One electron on the bare nuclei of C₃H₆Si (SMILES C=C=C[SiH3])

The 10 nuclei of C₃H₆Si are fixed by this idealized Z-matrix, in bohr and degrees:
C1
C2 C1 2.45
C3 C2 2.45 C1 180
Si4 C3 3.45 C2 121
H5 C1 2.05 C2 121 Si4 −90
H6 C1 2.05 C2 121 H5 180
H7 C3 2.05 C2 121 Si4 180
H8 Si4 2.8 C3 110 C2 180
H9 Si4 2.8 C3 111 C2 −60
H10 Si4 2.8 C3 111 C2 60
One nonrelativistic electron in ℝ³ has H = −½Δ − Σ Zᵢ/rᵢ in atomic units. We enclose the deepest levels of this ion, C₃H₆Si³⁷⁺.

Bounds are rounded outwards (lower ones down, upper ones up). Percentages come from the printed numbers.

Near a nucleus Z, the other 9 attract by Φ + U₁ + U₂ + …, where the multipole Uₗ has the angular mean square (Mₗrˡ)²/(2l+1), so M₁ is the field. Its 1s level should be near e = −Z²/2 − Φ. Distances are shown rounded, but all sums use them unrounded.
Si4: Φ = 6/7.30 + 6/5.16 + 6/3.45 + 2×1/8.46 + 1/4.77 + 3×1/2.8 ≈ 5.241, so e ≈ −103.241. The fields, 0.50 from C3, 0.23 from C2, 0.13 from H8, 0.13 from H9 and 5 more, combine to M₁ = 0.746; M₂ = 0.157 and M₃ = 0.076.

Cutting space into disjoint balls and their exterior, with Neumann conditions, lowers every level. For a nucleus alone in a ball of radius d, the slopes of hydrogen's regular s and p solutions at Zd give floors, in units of Z²: Si (d = 1) has its first two levels above −0.501×196 and −0.127×196; C (d = 0.7) has no level under −0.522×36; H (d = 0.6) has no level under −2.557. In Si4's ball the others attract by at most Σ Z/(distance − 1) ≈ 6/6.30 + 6/4.16 + 6/2.45 + 2×1/7.46 + 1/3.77 + 3×1/1.8, which rounds up to 7.1. The exterior's potential is harmonic, so it is lowest on some ball's surface. For each ball, here are that attraction, the floors under its first two levels, and the floor under the potential on its surface.
ball | others | first | second | surface
C1 | 9.1 | −27.9 | – | −17.7
C2 | 11.5 | −30.3 | – | −20.1
C3 | 11.8 | −30.6 | – | −20.4
Si4 | 7.1 | −105.3 | −32.0 | −21.1
H7 (the worst H) | 11.3 | −13.9 | – | −13.0
So at most one level lies under ρ = −32, set by Si4's second level, and the ground energy is at least −105.3, against −722 for the united atom. The balls tried give no ρ a full hartree above the 1s levels of C, so those aren't enclosed.

With that count, Temple's lower bound lies about σ²/(−32 − e) under the energy of a trial function with variance σ². A plain 1s has σ² ≈ M₁²/Z² + 9M₂²/2Z⁴ + 45M₃²/Z⁶. The factor 1 + Σ Uₗ(1/(lZ²) + r/((l+1)Z)), over l ≤ L, cancels those multipoles and gains about 9M₁²/4Z⁴ + 15M₂²/2Z⁶ + 525M₃²/8Z⁸.
Si4: σ² ≈ 0.746²/196 + 0.157²/8537 + 0.076²/167323 ≈ 0.0028, and with every remainder bounded it is at most 0.0029, costing 0.0029/71.2 = 4.1×10⁻⁵. Polarizing gains 3.3×10⁻⁵ + 2.5×10⁻⁸ + 2.6×10⁻¹⁰, and leaves σ² ≤ 3.2×10⁻⁶, 4.4×10⁻⁸, 7.9×10⁻⁹ for L = 1, 2, 3.

Temple's and Ritz's bounds take 0.1 s of interval arithmetic. The table has the level's enclosure without polarization, its widths before rounding as L grows, and the best enclosure.
level | near | L=0 | widths at L=1, 2, 3 | best | width/Φ
1 | Si4 | [−103.241325, −103.241284] | 4×10⁻⁸, 6×10⁻¹⁰, 1×10⁻¹⁰ | [−103.241317236, −103.241317234] | 4×10⁻⁸%

To more digits Si4's e is in [−103.2412847, −103.2412846], so level 1 lies between 3.25×10⁻⁵ and 3.27×10⁻⁵ below it. The balls' −105.3 was 2.0% too low.